Delsarte–Yudin bounds for 18 particles on the sphere S⁶ with the double-Gaussian potential exp(−r²) − 0.25 exp(−0.25r²)

N = 18 classical particles lie on the unit sphere in ℝ⁷, and r is the chord between two. The energy E sums exp(−r²) − 0.25 exp(−0.25r²) over all 153 pairs, and E₀ is its minimum. Particles may coincide.

Bounds are rounded outwards (lower ones down, upper ones up). Gaps and the slack on the trial come from the printed bounds.

Write exp(−r²) − 0.25 exp(−0.25r²) as f(t), with t = x·y = 1 − r²/2. The zonal polynomials of S⁶ are P₁ = t, P₂ = (7t² − 1)/6, P₃ = (3t³ − t)/2, P₄ = (33t⁴ − 18t² + 1)/16, P₅ = (143t⁵ − 110t³ + 15t)/48, … By the addition theorem, each structure factor S_k = 1 + (1/9) Σ_pairs P_k(t) is a sum of squares. For h = Σ c_k P_k,
E = 162 c₀ − 9 h(1) + Σ_pairs (f − h) + 9 Σ_(k≥1) c_k S_k,
so E₀ ≥ 162 c₀ − 9 h(1) if h ≤ f and c₁, c₂, … ≥ 0. Numerically f = 0.0242 + 0.260 P₁ + 0.261 P₂ + 0.138 P₃ + 0.0497 P₄ + 0.0136 P₅ + 0.00299 P₆ + 0.000547 P₇ + (8.57×10⁻⁵) P₈ + … No coefficient with 1 ≤ k ≤ 20 is below −10⁻⁵.

Linear programs find h, and interval arithmetic proves h ≤ f. The dual optimum (uncertified) gives a particle w partners at each contact point t, and its first negative S_k shows the least degree worth trying next.
degree | t (w) with w ≥ 0.01 | f(t) | lower bound | next S_k ≤ −0.002 (k ≤ 14) | seconds
1 | −0.059 (17) | −0.027 | −4.12 | S₂ = −1.8 | 0.05
2 | −1 (1.6), 0.036 (15.4) | −0.074, −0.009 | −2.282 | S₃ = −0.83 | 0.06
3 | −0.684 (3.2), 0.084 (13.8) | −0.073, 0.002 | −1.849 | – | 0.04

The best of 300 descents has, numerically, 2 kinds of site (10 + 8). Its pairs lie at t = −0.809 (×10), −0.801 (×8), −0.357 (×4), 0 (×105), 0.158 (×8), 0.309 (×10), 0.322 (×8), where f = −0.07435, −0.07432, −0.06057, −0.01630, 0.02159, 0.07412, 0.07938 (at the unrounded t). Its S_k start 0, 0.0040, 0, 2.1, 0.97, 0.66, 1.1, 1.0. Its verified energy gives −1.849 ≤ E₀ ≤ −1.742. Random positions average 3.704, so the correlation energy (the amount that the upper bound saves) is 5.446. Relative to the correlation energy, the gap is 44% at degree 1, 9.9% at 2 and 2.0% at 3.

A short certificate is exactly
h = 0.01766 + 0.2328 P₁ + 0.205 P₂ + 0.0682 P₃,
with h ≤ f proved on 10 subintervals. It has h(1) = 0.52366 against f(1) = 0.75, so E₀ ≥ −1.853. Its slack on the trial is 0.111. From unrounded values, S₂ supplies 6.7% of that. The table shares out the rest, assigning the trial's pairs to the nearest local minimum of f − h.
t | P₁, P₂, P₃ | f | h | pairs | share of slack
−0.683 | −0.683, 0.378, −0.136 | −0.07324 | −0.07324 | 22 | 12.2%
0.083 | 0.083, −0.159, −0.041 | 0.00172 | 0.00169 | 131 | 81.1%

The same h gives E₀ ≥ 0.00883N² − 0.26183N for every N.
N | lower | upper
16 | −1.9288 | −1.8349
17 | −1.900 | −1.788
18 | −1.853 | −1.742
19 | −1.788 | −1.652
20 | −1.705 | −1.556